BC₃²²⁺ as a puckered square: a two-sided bound from Temple's inequality, with the next level bounded by Sturmians

An electron moves around these fixed nuclei, with positions (x, y, z) in bohr:
  1: charge 5 at (0.232, 0, 0.076)
  2: charge 6 at (0.024, 0.208, −0.06)
  3: charge 6 at (0.024, −0.208, −0.06)
  4: charge 6 at (−0.184, 0, 0.076)
E is the ground-state energy. In atomic units, without the constant repulsion between the nuclei, H = −∇²/2 + V, where V is the sum over the nuclei of −(charge)/(distance from the nucleus). Write Δ for ∇².
A variational calculation with many Gaussians gives E ≈ −76.69 (computed). It guides the search, but the proof does not rely on it. The task is to bound E from both sides, without a basis set. Proved bounds are rounded outwards at each step, and the window comes from the printed bounds.

Let E₁ be the next level among states that are even in y, as the lowest one is. On these states (H − E)(H − E₁) ≥ 0, as no level lies between. For a trial state with mean ⟨H⟩ < E₁ and variance σ² = ⟨H²⟩ − ⟨H⟩², that gives
  ⟨H⟩ − σ²/(E₁ − ⟨H⟩) ≤ E ≤ ⟨H⟩ (Temple's inequality).
E₁ may be replaced by a proved lower bound that is still above ⟨H⟩, but not by a variational estimate, which is too high. So first bound E₁ from below.

Let T = (k² − ∇²)/2. By the Birman–Schwinger principle, H has as many levels below −k²/2 as −kT⁻¹V has eigenvalues above k. For one nucleus of charge Z, that operator's eigenvalues are Z/n, and its eigenfunctions are the Sturmians of shell n, which are hydrogen-like orbitals that all have the exponent k. Keep the shells n ≤ N on each nucleus, and raise its other eigenvalues to Z/(N + 1). In the inner product ⟨f|T|g⟩, that gives
  −kT⁻¹V ≤ C + F,
where the number C is the sum of Z/(N + 1) over the nuclei, and F is the sum of Z(1/n − 1/(N + 1)) times the projection on each shell that is kept. F has finite rank, so its eigenvalues are those of a small matrix of the Sturmians' overlaps. These are polynomials times exponentials, such as (1 + kR) exp(−kR) for two 1s Sturmians a distance R apart. If C plus F's second largest eigenvalue on these states is at most k, then E₁ ≥ −k²/2. Each step tries one more shell on each group of nuclei, up to N = 3, and keeps the best if it gains enough. Here are the smallest such k, rounded up, as shells are added, where N is listed for the groups of nuclei {1}, {2, 3} and {4}:
  N | size of the matrix | C | k | F's two largest eigenvalues | −k²/2, rounded down
  1, 1, 1 | 3 | 11.500 | 14.4 | 3.298, 2.824 | −103.7
  2, 1, 1 | 6 | 10.667 | 13.8 | 3.625, 3.121 | −95.3
  1, 2, 1 | 7 | 9.500 | 12.6 | 4.472, 3.061 | −79.4 (kept)
  1, 1, 2 | 6 | 10.500 | 13.7 | 4.119, 3.174 | −93.9
  2, 2, 1 | 10 | 8.667 | 12 | 4.945, 3.309 | −72.0 (kept)
  1, 3, 1 | 16 | 8.500 | 12 | 5.348, 3.499 | −72.0
  1, 2, 2 | 10 | 8.500 | 12.3 | 5.037, 3.737 | −75.7
  3, 2, 1 | 16 | 8.250 | 12 | 5.262, 3.656 | −72.0
  2, 3, 1 | 19 | 7.667 | 11.5 | 5.930, 3.768 | −66.2 (kept)
  2, 2, 2 | 13 | 7.667 | 11.5 | 5.655, 3.804 | −66.2
  3, 3, 1 | 25 | 7.250 | 11.4 | 6.323, 4.111 | −65.0
  2, 3, 2 | 22 | 6.667 | 11 | 6.754, 4.298 | −60.5 (kept)
  3, 3, 2 | 28 | 6.250 | 10.8 | 7.224, 4.532 | −58.4 (kept)
  2, 3, 3 | 28 | 6.167 | 10.9 | 7.260, 4.713 | −59.5
  3, 3, 3 | 34 | 5.750 | 10.7 | 7.739, 4.920 | −57.3 (kept)
At k = 10.7, the condition was verified in interval arithmetic, which proves E₁ ≥ −57.3.

Terms that are alike share a coefficient, and are written as sums:
  Σ is over all the nuclei
  Σ_A is over nucleus 1
  Σ_B is over nuclei 2 and 3
  Σ_C is over nucleus 4
  Σ_K is over the pairs (1, 2) and (1, 3), 0.32 apart
  Σ_L is over the pairs (2, 4) and (3, 4), 0.32 apart
  Σ_M is over the pair (1, 4), 0.42 apart
  Σ_N is over the pair (2, 3), 0.42 apart
  Σ_T is over the triple (1, 2, 3)
  Σ_U is over the triples (1, 2, 4) and (1, 3, 4)
Inside a sum, a, b and d are the electron's distances from the first, second and third nucleus. So |∇a| = 1 and Δa = 2/a, and c = ∇a·∇b is the cosine of the angle between the directions to the two nuclei. Also r² = x² + y² + z².

Now take ψ = P, with P a combination of Slater-like functions, so that Hψ = VP − ΔP/2. The variance is the mean square of Hψ/ψ − ⟨H⟩, the deviation of the local energy. The tables of regions show where that is large, but do not steer the search. Each round scans a fixed list of functions, with exponents and constants sized from the variational calculation, skipping any that are nearly combinations of those in use. Of the candidates that do not raise ⟨H⟩ too far, it keeps the one that gives the least σ². The others shown are sampled afterwards, favouring a low σ² or ⟨H⟩ but leaving out near-ties with the one kept. These rounds are only computed, and the last state is then treated rigorously.

Using the computed E, draw an exponent at random near 0.9√(−2E), and round it. Start with equal orbitals on all the nuclei, P = Σ(exp(−11a)).
Then ⟨H⟩ ≈ −69.9 and σ² ≈ 2000. Temple's correction is about 2000/13 ≈ 150.

Round 1. The variance comes from these regions:
  region | probability | share of σ² | mean deviation there
  within 0.1 of nucleus 1 | 8% | 30% | 48
  within 0.1 of nucleus 2 or 3 | 15% | 37% | 33
  within 0.1 of nucleus 4 | 8% | 18% | 32
  in between | 66% | 15% | −16
  over 0.3 from every nucleus | 3% | under 0.5% | −11
Some of the candidates have these Laplacians:
  f = Σ_N(exp(−10a − 10b)), Δf = Σ_N((−20/a − 20/b + 200 + 200c) exp(−10a − 10b)).
  f = Σ_N((a + b)² exp(−5.5a − 5.5b)), Δf = Σ_N((4(a + b)/a − 11(a + b)²/a + 4(a + b)/b − 11(a + b)²/b + 4(1 + c) − 44(1 + c)(a + b) + 60.5(1 + c)(a + b)²) exp(−5.5a − 5.5b)).
  f = exp(−11√(0.1 + r²)), Δf = (121r²/(0.1 + r²) + 11r²/((0.1 + r²)√(0.1 + r²)) − 33/√(0.1 + r²)) exp(−11√(0.1 + r²)).
  f = Σ_B(a exp(−11a)), Δf = Σ_B((2/a − 44 + 121a) exp(−11a)).
  f = Σ_L((a + b) exp(−5.5a − 5.5b)), Δf = Σ_L((2/a − 11(a + b)/a + 2/b − 11(a + b)/b − 22(1 + c) + 60.5(1 + c)(a + b)) exp(−5.5a − 5.5b)).
With the coefficients that minimize σ² for each of the 90 candidates, the results include:
  function | its coefficient | ⟨H⟩ | σ²
  Σ_N(exp(−10a − 10b)) | 40 | −71.39 | 1560
  Σ_U(exp(−3.7a − 3.7b − 3.7d)) | 13 | −76.01 | 44.6
  Σ_N((a + b)² exp(−5.5a − 5.5b)) | 42 | −72.37 | 206
  exp(−11√(0.1 + r²)) | 42 | −76.31 | 54.4
  Σ_B(a exp(−11a)) | 7.4 | −73.62 | 442
  Σ_L((a + b) exp(−5.5a − 5.5b)) | 15 | −74.69 | 105
Keep Σ_U(exp(−3.7a − 3.7b − 3.7d)). Rounded, P = Σ(exp(−11a)) + 13 Σ_U(exp(−3.7a − 3.7b − 3.7d)).
Then ⟨H⟩ ≈ −76.0 and σ² ≈ 45. Temple's correction is about 45/19 ≈ 2.4.

Round 2. The variance comes from these regions:
  region | probability | share of σ² | mean deviation there
  within 0.1 of nucleus 1 | 5% | 34% | 11
  within 0.1 of nucleus 2 or 3 | 8% | 8% | −6
  within 0.1 of nucleus 4 | 5% | 3% | −3
  in between | 79% | 54% | within ±0.5
  over 0.3 from every nucleus | 3% | 1% | −1.3
Some of the candidates have these Laplacians:
  f = Σ_K(exp(−2.2a − 8.8b)), Δf = Σ_K((−4.4/a − 17.6/b + 4.84(17 + 8c)) exp(−2.2a − 8.8b)).
  f = Σ_M(exp(−11a − 5.5b)), Δf = Σ_M((−22/a − 11/b + 151.25 + 121c) exp(−11a − 5.5b)).
  f = Σ_M(exp(−10a − 10b)), Δf = Σ_M((−20/a − 20/b + 200 + 200c) exp(−10a − 10b)).
  f = Σ_M(ab exp(−10a − 10b)), Δf = Σ_M((2a/b + 2b/a − 20a(2 + c) − 20b(2 + c) + 2c + 200ab(1 + c)) exp(−10a − 10b)).
  f = Σ_L(exp(−11a)/(0.2 + b)), Δf = Σ_L((−22/(a(0.2 + b)) + 121/(0.2 + b) − 2/(b(0.2 + b)²) + 22c/(0.2 + b)² + 2/(0.2 + b)³) exp(−11a)).
With the coefficients that minimize σ² for each of the 89 candidates, the results include:
  function | its coefficient | ⟨H⟩ | σ²
  Σ_K(exp(−2.2a − 8.8b)) | 1.7 | −76.13 | 33.1
  Σ_M(exp(−11a − 5.5b)) | −6.3 | −76.39 | 19.3
  Σ_M(exp(−10a − 10b)) | −25 | −76.33 | 20.9
  Σ_L((a + b) exp(−5.5a − 5.5b)) | 5.8 | −76.39 | 27.7
  Σ_M(ab exp(−10a − 10b)) | 190 | −75.97 | 43.0
  Σ_L(exp(−11a)/(0.2 + b)) | 0.25 | −76.10 | 38.7
Keep Σ_M(exp(−11a − 5.5b)). Rounded, P = Σ(exp(−11a)) + 11 Σ_U(exp(−3.7a − 3.7b − 3.7d)) − 6 Σ_M(exp(−11a − 5.5b)).
Then ⟨H⟩ ≈ −76.4 and σ² ≈ 20. Temple's correction is about 20/19 ≈ 1.1.

Round 3. The variance comes from these regions:
  region | probability | share of σ² | mean deviation there
  within 0.1 of nucleus 1 | 4% | 3% | 0.7
  within 0.1 of nucleus 2 or 3 | 9% | 14% | −2
  within 0.1 of nucleus 4 | 5% | 10% | within ±0.5
  in between | 78% | 72% | 0.2
  over 0.3 from every nucleus | 4% | 1% | −0.1
Some of the candidates have these Laplacians:
  f = Σ_L((a² − b²) exp(−30a)), Δf = Σ_L((−180a + 60b²/a + 900a² − 900b² + 120bc) exp(−30a)).
  f = Σ_M(exp(−11b)/(0.2 + a)), Δf = Σ_M((−22/(b(0.2 + a)) + 121/(0.2 + a) − 2/(a(0.2 + a)²) + 22c/(0.2 + a)² + 2/(0.2 + a)³) exp(−11b)).
  f = z exp(−11√(0.1 + r²))/(0.1 + r²), Δf = (−55z/((0.1 + r²)√(0.1 + r²)) − 10z/(0.1 + r²)² + 121r²z/(0.1 + r²)² + 55r²z/((0.1 + r²)²√(0.1 + r²)) + 8r²z/(0.1 + r²)³) exp(−11√(0.1 + r²)).
  f = Σ_N(ab exp(−10a − 10b)), Δf = Σ_N((2a/b + 2b/a − 20a(2 + c) − 20b(2 + c) + 2c + 200ab(1 + c)) exp(−10a − 10b)).
With the coefficients that minimize σ² for each of the 88 candidates, the results include:
  function | its coefficient | ⟨H⟩ | σ²
  Σ_L((a² − b²) exp(−30a)) | 0.66 | −76.43 | 16.9
  Σ_L((a + b) exp(−5.5a − 5.5b)) | 3.7 | −76.54 | 10.7
  Σ_M(exp(−11b)/(0.2 + a)) | −0.074 | −76.39 | 18.8
  z exp(−11√(0.1 + r²))/(0.1 + r²) | −6.0 | −76.55 | 11.8
  Σ_N(ab exp(−10a − 10b)) | 230 | −76.49 | 15.6
Keep Σ_L((a + b) exp(−5.5a − 5.5b)). Rounded, P = Σ(exp(−11a)) + 9 Σ_U(exp(−3.7a − 3.7b − 3.7d)) − 5 Σ_M(exp(−11a − 5.5b)) + 4 Σ_L((a + b) exp(−5.5a − 5.5b)).
Then ⟨H⟩ ≈ −76.53 and σ² ≈ 11. Temple's correction is about 11/19 ≈ 0.58.

Round 4. The variance comes from these regions:
  region | probability | share of σ² | mean deviation there
  within 0.1 of nucleus 1 | 3% | 9% | within ±0.5
  within 0.1 of nucleus 2 or 3 | 9% | 18% | −3.4
  within 0.1 of nucleus 4 | 6% | 4% | −2.2
  in between | 78% | 60% | 0.3
  over 0.3 from every nucleus | 4% | 9% | 4.0
Some of the candidates have these Laplacians:
  f = Σ_N(exp(−5.5a − 5.5b)), Δf = Σ_N((−11/a − 11/b + 60.5(1 + c)) exp(−5.5a − 5.5b)).
  f = Σ_N(b² exp(−11a) + a² exp(−11b)), Δf = Σ_N((6 − 22b²/a + 121b² − 44bc) exp(−11a) + (6 − 22a²/b + 121a² − 44ac) exp(−11b)).
  f = Σ_A(a exp(−11a)), Δf = Σ_A((2/a − 44 + 121a) exp(−11a)).
  f = Σ_A(exp(−30a)), Δf = Σ_A((900 − 60/a) exp(−30a)).
  f = Σ_M((a − b) exp(−11a)), Δf = Σ_M((2/a − 2/b − 44 + 22b/a + 121a − 121b + 22c) exp(−11a)).
With the coefficients that minimize σ² for each of the 87 candidates, the results include:
  function | its coefficient | ⟨H⟩ | σ²
  Σ_N(exp(−5.5a − 5.5b)) | 2.8 | −76.618 | 7.75
  Σ_N(b² exp(−11a) + a² exp(−11b)) | −0.52 | −76.535 | 10.2
  Σ_A(a exp(−11a)) | no gain (meaning under about 1%)
  z exp(−11√(0.1 + r²))/(0.1 + r²) | −4.8 | −76.644 | 6.08
  Σ_A(exp(−30a)) | −0.033 | −76.532 | 10.5
  Σ_M((a − b) exp(−11a)) | 0.19 | −76.533 | 10.5
Keep z exp(−11√(0.1 + r²))/(0.1 + r²). Rounded, P = Σ(exp(−11a)) + 10 Σ_U(exp(−3.7a − 3.7b − 3.7d)) − 5.5 Σ_M(exp(−11a − 5.5b)) + 3 Σ_L((a + b) exp(−5.5a − 5.5b)) − 5z exp(−11√(0.1 + r²))/(0.1 + r²).
Then ⟨H⟩ ≈ −76.64 and σ² ≈ 6.2. Temple's correction is about 6.2/19 ≈ 0.33.

Round 5. The variance comes from these regions:
  region | probability | share of σ² | mean deviation there
  within 0.1 of nucleus 1 | 3% | 12% | −0.6
  within 0.1 of nucleus 2 or 3 | 9% | 27% | −3.5
  within 0.1 of nucleus 4 | 6% | 10% | −2.0
  in between | 78% | 42% | 0.4
  over 0.3 from every nucleus | 4% | 9% | 3.2
Some of the candidates have these Laplacians:
  f = Σ_K(exp(−10a − 10b)), Δf = Σ_K((−20/a − 20/b + 200 + 200c) exp(−10a − 10b)).
  f = Σ_L(ab exp(−5.5a − 5.5b)), Δf = Σ_L((2a/b + 2b/a − 11a(2 + c) − 11b(2 + c) + 2c + 60.5ab(1 + c)) exp(−5.5a − 5.5b)).
  f = Σ_C(a³ exp(−11a)), Δf = Σ_C((12a − 88a² + 121a³) exp(−11a)).
  f = Σ_B(a³ exp(−11a)), Δf = Σ_B((12a − 88a² + 121a³) exp(−11a)).
  f = Σ_L((b² − a²) exp(−20b)), Δf = Σ_L((40a²/b − 120b − 400a² + 80ac + 400b²) exp(−20b)).
With the coefficients that minimize σ² for each of the 86 candidates, the results include:
  function | its coefficient | ⟨H⟩ | σ²
  Σ_K(exp(−10a − 10b)) | no gain
  Σ_L(ab exp(−5.5a − 5.5b)) | −18 | −76.649 | 4.40
  Σ_C(a³ exp(−11a)) | −24 | −76.660 | 4.92
  Σ_B(a³ exp(−11a)) | −13 | −76.656 | 5.11
  Σ_L((b² − a²) exp(−20b)) | 0.24 | −76.648 | 5.78
Keep Σ_L(ab exp(−5.5a − 5.5b)). Rounded, P = Σ(exp(−11a)) + 10 Σ_U(exp(−3.7a − 3.7b − 3.7d)) − 5 Σ_M(exp(−11a − 5.5b)) + 8 Σ_L((a + b) exp(−5.5a − 5.5b)) − 5z exp(−11√(0.1 + r²))/(0.1 + r²) − 20 Σ_L(ab exp(−5.5a − 5.5b)).
Then ⟨H⟩ ≈ −76.65 and σ² ≈ 4.5. Temple's correction is about 4.5/19 ≈ 0.24.

Round 6. The variance comes from these regions:
  region | probability | share of σ² | mean deviation there
  within 0.1 of nucleus 1 | 3% | 15% | −1.6
  within 0.1 of nucleus 2 or 3 | 9% | 24% | −2.5
  within 0.1 of nucleus 4 | 6% | 15% | 1.2
  in between | 78% | 44% | 0.3
  over 0.3 from every nucleus | 4% | 2% | within ±0.05
Some of the candidates have these Laplacians:
  f = Σ_N((a − b)² exp(−5.5a − 5.5b)), Δf = Σ_N((4(a − b)/a − 11(a − b)²/a − 4(a − b)/b − 11(a − b)²/b + 4(1 − c) + 60.5(1 + c)(a − b)²) exp(−5.5a − 5.5b)).
  f = z exp(−20√(0.03 + r²)), Δf = (400r²z/(0.03 + r²) + 20r²z/((0.03 + r²)√(0.03 + r²)) − 100z/√(0.03 + r²)) exp(−20√(0.03 + r²)).
  f = Σ_L(a exp(−11b)), Δf = Σ_L((2/a − 22a/b + 121a − 22c) exp(−11b)).
  f = exp(−20√(0.1 + r²)), Δf = (400r²/(0.1 + r²) + 20r²/((0.1 + r²)√(0.1 + r²)) − 60/√(0.1 + r²)) exp(−20√(0.1 + r²)).
  f = x exp(−20√(0.03 + r²)), Δf = (400r²x/(0.03 + r²) + 20r²x/((0.03 + r²)√(0.03 + r²)) − 100x/√(0.03 + r²)) exp(−20√(0.03 + r²)).
With the coefficients that minimize σ² for each of the 85 candidates, the results include:
  function | its coefficient | ⟨H⟩ | σ²
  Σ_N((a − b)² exp(−5.5a − 5.5b)) | 17 | −76.661 | 2.84
  Σ_K(exp(−2.2a − 8.8b)) | 0.65 | −76.663 | 3.14
  z exp(−20√(0.03 + r²)) | no gain
  Σ_L(a exp(−11b)) | −0.19 | −76.655 | 4.06
  exp(−20√(0.1 + r²)) | −110 | −76.663 | 3.43
  x exp(−20√(0.03 + r²)) | no gain
Keep Σ_N((a − b)² exp(−5.5a − 5.5b)). Rounded, P = Σ(exp(−11a)) + 12.4 Σ_U(exp(−3.7a − 3.7b − 3.7d)) − 4 Σ_M(exp(−11a − 5.5b)) + 9.5 Σ_L((a + b) exp(−5.5a − 5.5b)) − 8z exp(−11√(0.1 + r²))/(0.1 + r²) − 24 Σ_L(ab exp(−5.5a − 5.5b)) + 17 Σ_N((a − b)² exp(−5.5a − 5.5b)).
Then ⟨H⟩ ≈ −76.66 and σ² ≈ 2.9. Temple's correction is about 2.9/19 ≈ 0.15.

Round 7. The variance comes from these regions:
  region | probability | share of σ² | mean deviation there
  within 0.1 of nucleus 1 | 3% | 10% | −1.0
  within 0.1 of nucleus 2 or 3 | 10% | 19% | −0.8
  within 0.1 of nucleus 4 | 6% | 5% | −0.9
  in between | 78% | 63% | 0.2
  over 0.3 from every nucleus | 3% | 3% | −0.3
Some of the candidates have these Laplacians:
  f = Σ_L(exp(−11a)/(0.5 + b)), Δf = Σ_L((−22/(a(0.5 + b)) + 121/(0.5 + b) − 2/(b(0.5 + b)²) + 22c/(0.5 + b)² + 2/(0.5 + b)³) exp(−11a)).
With the coefficients that minimize σ² for each of the 84 candidates, the results include:
  function | its coefficient | ⟨H⟩ | σ²
  Σ_T(exp(−3.7a − 3.7b − 3.7d)) | 2.6 | −76.671 | 2.42
  Σ_L((a² − b²) exp(−30a)) | 0.56 | −76.668 | 2.21
  Σ_U((a + b + d) exp(−3.7a − 3.7b − 3.7d)) | 4.7 | −76.674 | 1.89
  Σ_L(exp(−11a)/(0.5 + b)) | −0.39 | −76.671 | 2.12
Keep Σ_U((a + b + d) exp(−3.7a − 3.7b − 3.7d)). Rounded, P = Σ(exp(−11a)) + 12 Σ_U(exp(−3.7a − 3.7b − 3.7d)) − 3 Σ_M(exp(−11a − 5.5b)) + 10 Σ_L((a + b) exp(−5.5a − 5.5b)) − 10z exp(−11√(0.1 + r²))/(0.1 + r²) − 39 Σ_L(ab exp(−5.5a − 5.5b)) + 27 Σ_N((a − b)² exp(−5.5a − 5.5b)) + 5 Σ_U((a + b + d) exp(−3.7a − 3.7b − 3.7d)).
Then ⟨H⟩ ≈ −76.673 and σ² ≈ 1.9. Temple's correction is about 1.9/19 ≈ 0.10.
One more round still finds a gain, but only seven rounds were planned, so stop here.

For the last state kept, integration with interval arithmetic on boxes, with separate bounds at the nuclei and far away, gives −76.6818 ≤ ⟨H⟩ ≤ −76.6650 and σ² ≤ 1.94. Temple's correction is at most 1.94/19.3 ≤ 0.101, which proves −76.7828 ≤ E ≤ −76.6650, a window of 0.12.